Seven electrons in a three-dimensional parabolic dot

N = 7 electrons have H = Σ½(pᵢ² + rᵢ²) + ΣV(rᵢⱼ) on ℝ³, in oscillator units, with V = 4/r for each of 21 pair distances r. This is Hooke's atom with ω = 1/16 in atomic units. E is the ground-state energy.

Bounds are rounded outwards (lower ones down, upper ones up). Gaps come from the printed numbers.

Filling shells gives 2 × 1.5 + 5 × 2.5 = 15.5 for V = 0, of which 14 is internal. Keeping fractions x of the internal kinetic energy and y of the trap leaves 14√(xy).

Tangent: convexity in r² gives 1/r ≥ 3/(2 × 3.25) − r²/(2 × 3.25³). Over 21 pairs that uses 7 × 4/3.25³ = 0.81566 of the trap, so E ≥ 1.5 + 14√0.18434 + 126/3.25, at least 46.28.

Pairs: give them 0.9 of the kinetic energy and 0.98 of the trap, as 1.8p²/7 + 0.98r²/14 + 4/r each. Its levels are certified to be at least 2.2006 if even and 2.2571 if odd, and the Young diagram [2³,1] allows the most even pairs, (21 − 6)/2 = 7.5. So E ≥ 1.5 + 14√(0.1 × 0.02) + 7.5 × 2.2006 + 13.5 × 2.2571 ≥ 49.10. Giving them everything, as Hall and Post do, yields 49.18, which is better.

Onsager: centre a countercharge 7 on the centre of mass, ρ = 0, filling a ball of radius 3.25. Its potential is at least 10.5(1 − ρ²/31.6875)/3.25, and its self-energy is 29.4/3.25. Spreading each electron in a ball of radius 3.25/∛7 costs at most 0.9∛7/3.25. As field energy is positive, ΣV + 0.81566 × ½Σρᵢ² ≥ 4 × (13.569 − 3.708) up to rounding, so E ≥ 1.5 + 14√0.18434 + 39.444, at least 46.95.

From above, average the C(6, 5) determinants of least quanta at internal frequency Ω. By relative quanta q, with 1/r in units of √(Ω/2π):
q | pairs | ⟨1/r⟩ | product
0 | 11/2 | 2 | 11.000
1 | 27/2 | 4/3 | 18.000
2 | 2 | 7/6 | 2.333
The sum is 31.333, so the energy is 1.5 + 7(Ω + 1/Ω) + 50.000√Ω, and Ω = 0.38 gives E ≤ 53.41.

Relative to the shift 53.41 − 15.5, the gaps are 19% for the tangent, 11% for pairs and 17% for Onsager, so 49.18 ≤ E ≤ 53.41.

For other N:
N | free | tangent point | tangent bound | radius | Onsager | Ω | upper
3 | 5.5 | 2.65 | 10.67 | 2.65 | 10.23 | 0.51 | 12.14
6 | 13 | 3.15 | 35.61 | 3.15 | 35.72 | 0.41 | 40.98
8 | 18 | 3.4 | 58.02 | 3.35 | 59.44 | 0.36 | 67.13
14 | 39 | 4 | 151.25 | 4 | 160.79 | 0.31 | 176.53